BeB⁸⁺ at a bond length of 4, lowest π state: a moment bootstrap for the energy, and which identities to add

An electron moves around two fixed nuclei on the z axis: A, of charge 5, at z = −2, and B, of charge 4, at z = 2. The boron nucleus is A, not B. The electron's distances are a from A and b from B. E is the lowest level with angular momentum 1 about the z axis. In atomic units, without the constant Coulomb energy between A and B,
  H = −∇²/2 + V, with V = −5/a − 4/b.
A large variational calculation gives E ≈ −4.11764 (computed), and the continuum for this symmetry starts at 0. The task is to prove a lower bound without a basis set.

Use the prolate spheroidal coordinates λ = (a + b)/4 and μ = (a − b)/4, and let p = λ² − μ², so that λ ≥ 1, −1 ≤ μ ≤ 1 and V = μ/(2p) − 9λ/(2p). The lowest state is unique and has no nodes beyond those that its symmetry forces, so it is χ times a function of λ and μ, where χ = x + iy. As ∇²χ = 0, ∇²(χf) = χΔf, where Δf = ∇²f + 2∇χ·∇f/χ. Then
  |∇λ|² = (λ² − 1)/(4p), |∇μ|² = (1 − μ²)/(4p), ∇λ·∇μ = 0, Δλ = λ/p, Δμ = −μ/p.

Let ψ be the lowest state, ⟨X⟩ the mean of X with weight |ψ|², and g = ∇ ln(ψ/χ). For any function f, ⟨f(H − E)⟩ = 0, which after integrating by parts reads
  ⟨f|g|²/2 + f(V − E) − Δf/4⟩ = 0.
For any vector field Y, integrating by parts gives
  ⟨Y·g + div Y/2⟩ = 0,
where div includes the weight |χ|², so that div(h∇v) = ∇h·∇v + hΔv. Here Y and ∇f must stay bounded near the charges, have no jumps, and grow at most like a power, so that no boundary term is left. The bootstrap keeps a few of these identities, forgets that they come from a wave function, and allows any probability distribution of the configuration and of g that satisfies them. The bound is the lowest energy of any allowed distribution. An identity that this distribution already satisfies can't improve it alone. One that it violates may not either, if other distributions tie with it. To prove a bound, add the identities with multipliers, so that f and Y become sums. Completing the square in g gives
  ⟨f(V − E) − Δf/4 + div Y/2 − |Y|²/(2f)⟩ ≤ 0, provided that f ≥ 0.
So if the function in these brackets is nowhere negative with E₀ in place of E, then (E − E₀)⟨f⟩ ≥ 0, and E ≥ E₀. “Proved” means that this was verified rigorously for all configurations by Bernstein subdivision. Proved bounds are rounded down, and the gaps and their percentages come from the bounds and E as printed. Limits are for ε → 0⁺, and a vanishing probability can still add to a mean that is large there. The distributions are rounded, so they meet even the kept identities only to within about 3% of their terms.

Each round scans a list of 22 simple identities for single additions, taking each f with its matching Y. It also looks for groups, by adding all the identities up to some degree and, if they gain, dropping the least useful in turn. It sets aside additions that gain too little, are numerically doubtful, or would bring more than 6 new identities or 17 in all. Of the rest it keeps the one with the largest estimate of ln(old gap/new gap)/(n + 1), even if another has a better bound. Here n is the number of identities added, and the gap is to the computed E. Any other additions shown are picked afterwards, and only if their bounds are worse and don't nearly tie. The tests on the distributions also come afterwards, and play no part in the choice.

Start with (1) and (2):
  (1) f = 1: ⟨|g|²⟩/2 + ⟨μ/p⟩/2 − 9⟨λ/p⟩/2 − E = 0.
  (2) Y = ∇λ: ⟨∇λ·g⟩ + ⟨λ/p⟩/2 = 0.
With f = 1 and Y = 10∇λ, E ≥ −12.5 is proved, which leaves a gap of 8.4 to the computed E.
The allowed distribution with the lowest energy is about this one (computed), which no wave function has:
  probability 1 at λ = 1/ε + 1, μ = 0 (far away, in the midplane), with g = −10∇λ
  probability 10ε at λ = 1, μ = ε − 1 (at A), with g = −10∇λ

Round 1. Some of the candidate identities, tested on this distribution with E = −12.5:
  (3) f = λ: ⟨λ|g|²⟩/2 − ⟨λ/p⟩/4 − 9⟨λ²/p⟩/2 + ⟨λμ/p⟩/2 − E⟨λ⟩ = 0.
    Here the left side tends to +∞.
  (4) Y = λ∇λ: ⟨λ∇λ·g⟩ + 5⟨λ²/p⟩/8 − ⟨1/p⟩/8 = 0.
    Here the left side tends to −∞.
  (5) Y = ∇μ: ⟨∇μ·g⟩ − ⟨μ/p⟩/2 = 0.
    Here the left side is 0 + 2.50 ≈ 2.50.
  (6) Y = λμ∇μ: ⟨λμ∇μ·g⟩ + ⟨λ/p⟩/8 − 5⟨λμ²/p⟩/8 = 0.
    Here the left side is 0 + 0.63 − 3.13 ≈ −2.50.
  (7) Y = μ∇μ: ⟨μ∇μ·g⟩ + ⟨1/p⟩/8 − 5⟨μ²/p⟩/8 = 0.
    Here the left side is 0 + 0.63 − 3.13 ≈ −2.50.
Adding identities to those kept so far would give (computed):
  (3) and (4): E ≥ −12.3
  (5): E ≥ −10.1
  (6): E ≥ −4.6
  (7): E ≥ −4.4
Keep (7). With f = 1 and Y = 5.4∇λ − 5.4μ∇μ, E ≥ −4.41 is proved, which leaves a gap of 0.29.
The allowed distribution with the lowest energy is about this one (computed), which no wave function has:
  probability 1 at λ = 1.202, μ = −0.82 (0.76 from A), with g = −5.4∇λ − 4.43∇μ

Round 2. Some of the candidate identities, tested on this distribution with E = −4.41:
  (8) Y = μ∇λ: ⟨μ∇λ·g⟩ + ⟨λμ/p⟩/2 = 0.
    Here the left side is 0.637 − 0.638 ≈ −0.001.
  (9) Y = μ³∇μ: ⟨μ³∇μ·g⟩ + 3⟨μ²/p⟩/8 − 7⟨μ⁴/p⟩/8 = 0.
    Here the left side is 0.259 + 0.326 − 0.512 ≈ 0.073.
  (5) as above.
    Here the left side is −0.470 + 0.531 ≈ 0.061.
  (10) f = μ: ⟨μ|g|²⟩/2 + ⟨μ/p⟩/4 − 9⟨λμ/p⟩/2 + ⟨μ²/p⟩/2 − E⟨μ⟩ = 0.
    Here the left side is −2.57 − 0.27 + 5.74 + 0.44 − 3.62 ≈ −0.28.
  (11) f = λμ: ⟨λμ|g|²⟩/2 + ⟨λμ²/p⟩/2 − 9⟨λ²μ/p⟩/2 − E⟨λμ⟩ = 0.
    Here the left side is −3.09 + 0.52 + 6.90 − 4.35 ≈ −0.02.
  (12) Y = λμ∇λ: ⟨λμ∇λ·g⟩ + 5⟨λ²μ/p⟩/8 − ⟨μ/p⟩/8 = 0.
    Here the left side is 0.766 − 0.959 + 0.133 ≈ −0.060.
Adding identities to those kept so far would give (computed):
  (8): no gain (meaning under about 1% of what is left to gain)
  (9): E ≥ −4.239
  (5): E ≥ −4.324
  (8) and (10): E ≥ −4.344
  (11) and (12): no gain
Keep (9). With f = 1 and Y = 5.26∇λ + (2.7μ³ − 7.5μ)∇μ, E ≥ −4.241 is proved, which leaves a gap of 0.12.
The allowed distribution with the lowest energy is about this one (computed), which no wave function has:
  probability 0.87 at λ = 1.208, μ = −0.75 (0.92 from A), with g = −5.26∇λ − 4.49∇μ
  probability 0.13 at λ = 1.21, μ = −1 (on the axis, 0.42 from A), with g = −5.26∇λ − 4.8∇μ

Round 3. Some of the candidate identities, tested on this distribution with E = −4.241:
  (5) as above.
    Here the left side is −0.476 + 0.504 ≈ 0.028.
  (8) as above.
    Here the left side is 0.610 − 0.609 ≈ 0.001.
  (6) as above.
    Here the left side is 0.432 + 0.189 − 0.624 ≈ −0.003.
  (13) Y = λ∇μ: ⟨λ∇μ·g⟩ − ⟨λμ/p⟩/2 = 0.
    Here the left side is −0.576 + 0.609 ≈ 0.033.
  (10) as above.
    Here the left side is −2.41 − 0.25 + 5.48 + 0.41 − 3.32 ≈ −0.09.
Adding identities to those kept so far would give (computed):
  (6): no gain
  (5): E ≥ −4.214
  (13): E ≥ −4.231
  (8): no gain
  (5), (8) and (10): E ≥ −4.154
Keep (5), (8) and (10). Leaving one of them out would give, for example (computed):
  (5) and (8) alone: E ≥ −4.214
  (5) and (10) alone: E ≥ −4.213
With f = 1 − 0.67μ and Y = (5.18 − 3.5μ)∇λ + (2.83 − 5.583μ + 0.6μ³)∇μ, E ≥ −4.155 is proved, which leaves a gap of 0.037.
The allowed distribution with the lowest energy is about this one (computed), which no wave function has:
  probability 0.805 at λ = 1.211, μ = −0.74 (0.94 from A), with g = −5.19∇λ − 4.49∇μ
  probability 0.12 at λ = 1.21, μ = −1 (on the axis, 0.42 from A), with g = −5.2∇λ − 4.68∇μ
  probability 0.075 at λ = 1.21, μ = 0.8 (0.82 from B), with g = −5.13∇λ + 2.86∇μ

Round 4. Some of the candidate identities, tested on this distribution with E = −4.155:
  (13) as above.
    Here the left side is −0.510 + 0.505 ≈ −0.005.
  (14) f = μ³: ⟨μ³|g|²⟩/2 − 3⟨μ/p⟩/8 + 9⟨μ³/p⟩/8 − 9⟨λμ³/p⟩/2 + ⟨μ⁴/p⟩/2 − E⟨μ³⟩ = 0.
    Here the left side is −1.28 + 0.31 − 0.64 + 3.09 + 0.28 − 1.69 ≈ 0.07.
  (15) Y = μ³∇λ: ⟨μ³∇λ·g⟩ + ⟨λμ³/p⟩/2 = 0.
    Here the left side is 0.343 − 0.343 ≈ 0.000.
  (3) as above.
    Here the left side is 3.58 − 0.37 − 8.08 − 0.50 + 5.03 ≈ −0.34.
  (4) as above.
    Here the left side is −0.90 + 1.12 − 0.15 ≈ 0.07.
Adding identities to those kept so far would give (computed):
  (13): no gain
  (14) and (15): E ≥ −4.139
  (3) and (4): E ≥ −4.153
Keep (14) and (15). Leaving one of them out would give, for example (computed):
  (14) alone: E ≥ −4.153
  (15) alone: no gain
With f = 1 − 0.98μ + 0.4μ³ and Y = (5.2 − 5μ + 2μ³)∇λ + (3.2 − 6.523μ + 1.88μ³)∇μ, E ≥ −4.14 is proved, which leaves a gap of 0.022.
The allowed distribution with the lowest energy is about this one (computed), which no wave function has:
  probability 0.61 at λ = 1.212, μ = −0.89 (0.64 from A), with g = −5.18∇λ − 4.83∇μ
  probability 0.39 at λ = 1.212, μ = −0.57 (1.3 from A), with g = −5.17∇λ − 4.43∇μ

Round 5. Some of the candidate identities, tested on this distribution with E = −4.14:
  (16) Y = μ²∇λ: ⟨μ²∇λ·g⟩ + ⟨λμ²/p⟩/2 = 0.
    Here the left side is −0.501 + 0.500 ≈ −0.001.
  (13) as above.
    Here the left side is −0.583 + 0.604 ≈ 0.021.
  (17) f = λ²: ⟨λ²|g|²⟩/2 + ⟨1/p⟩/8 − 5⟨λ²/p⟩/8 − 9⟨λ³/p⟩/2 + ⟨λ²μ/p⟩/2 − E⟨λ²⟩ = 0.
    Here the left side is 4.50 + 0.16 − 1.14 − 9.95 − 0.73 + 6.08 ≈ −1.08.
  (3) as above.
    Here the left side is 3.71 − 0.38 − 8.21 − 0.60 + 5.02 ≈ −0.46.
  (18) f = μ²: ⟨μ²|g|²⟩/2 − ⟨1/p⟩/8 + 5⟨μ²/p⟩/8 − 9⟨λμ²/p⟩/2 + ⟨μ³/p⟩/2 − E⟨μ²⟩ = 0.
    Here the left side is 1.91 − 0.16 + 0.52 − 4.50 − 0.35 + 2.52 ≈ −0.06.
Adding identities to those kept so far would give (computed):
  (16): no gain
  (13): no gain
  (3) and (17): E ≥ −4.1223
  (16) and (18): E ≥ −4.1388
Keep (3) and (17). Leaving one of them out would give, for example (computed):
  (17) alone: no gain
  (3) alone: no gain
With f = 1 − 0.15λ − 0.88μ + 0.033λ² + 0.41μ³ and Y = (4.393 − 4.56μ + 2μ³)∇λ + (2.72 − 5.876μ + 1.885μ³)∇μ, E ≥ −4.1225 is proved, which leaves a gap of 0.0049.
The allowed distribution with the lowest energy is about this one (computed), which no wave function has:
  probability 0.495 at λ = 1.164, μ = −0.86 (0.61 from A), with g = −5.16∇λ − 4.81∇μ
  probability 0.4 at λ = 1.288, μ = −0.56 (1.5 from A), with g = −5.14∇λ − 4.43∇μ
  probability 0.094 at λ = 1.73, μ = −1 (on the axis, 1.5 from A), with g = −5.31∇λ − 5.13∇μ
  probability 0.006 at λ = 1, μ = −0.96 (between A and B, 0.080 from A), with g = −5.13∇λ − 4.9∇μ
  probability 0.005 at λ = 1, μ = 0.72 (between A and B, 0.56 from B), with g = −4.61∇λ + 2.01∇μ
  probability 0.0038ε at λ = 1 + ε, μ = 1 (at B), with g = −4.44∇λ + 3.08∇μ

Round 6. Some of the candidate identities, tested on this distribution with E = −4.1225:
  (13) as above.
    Here the left side is −0.589 + 0.583 ≈ −0.006.
  (19) Y = λ²∇μ: ⟨λ²∇μ·g⟩ − ⟨λ²μ/p⟩/2 = 0.
    Here the left side is −0.721 + 0.709 ≈ −0.012.
  (4) as above.
    Here the left side is −0.97 + 1.13 − 0.15 ≈ 0.01.
  (11) as above.
    Here the left side is −2.97 + 0.49 + 6.38 − 3.91 ≈ −0.01.
  (12) as above.
    Here the left side is 0.766 − 0.887 + 0.121 ≈ 0.000.
Adding identities to those kept so far would give (computed):
  (13): E ≥ −4.1207
  (19): E ≥ −4.1215
  (4): E ≥ −4.1204
  (11) and (12): E ≥ −4.1211
Keep (4). With f = 1 − 0.093λ − 0.947μ + 0.034λ² + 0.457μ³ and Y = (4.3616 + 0.36λ − 5μ + 2.4μ³)∇λ + (2.96 − 6.323μ + 2.094μ³)∇μ, E ≥ −4.1205 is proved, which leaves a gap of 0.0029.

Round 7. Some of the candidate identities:
  (20) Y = λμ²∇λ: ⟨λμ²∇λ·g⟩ + 5⟨λ²μ²/p⟩/8 − ⟨μ²/p⟩/8 = 0.
Adding identities to those kept so far would give (computed):
  (20): E ≥ −4.11997
Keep (20). With f = 1 − 0.0965λ − 0.9545μ + 0.037λ² + 0.468μ³ and Y = (4.3081 + 0.43λ − 5.024μ − 0.06λμ² + 2.4μ³)∇λ + (2.92 − 6.4346μ + 2.172μ³)∇μ, E ≥ −4.1201 is proved, which leaves a gap of 0.0025.
The allowed distribution with the lowest energy is left out, because once rounded it would make an addition that gains look useless.

Round 8. Adding identities to those kept so far would give (computed):
  (13): E ≥ −4.11991
  (12) and (18): E ≥ −4.11938
  (19): E ≥ −4.11988
Keep (12) and (18). Leaving one of them out would give, for example (computed):
  (18) alone: no gain
  (12) alone: E ≥ −4.11974
With f = 1 − 0.1036λ − 0.928μ + 0.035λ² − 0.07μ² + 0.406μ³ and Y = (4.44656 + 0.26λ − 4.46μ − 0.3λμ − 0.28λμ² + 2.1μ³)∇λ + (3.008 − 5.9875μ + 2.049μ³)∇μ, E ≥ −4.11944 is proved, which leaves a gap of 0.0018.

With 15 identities, the gap is 0.021% of the first one, and 0.044% of the binding energy.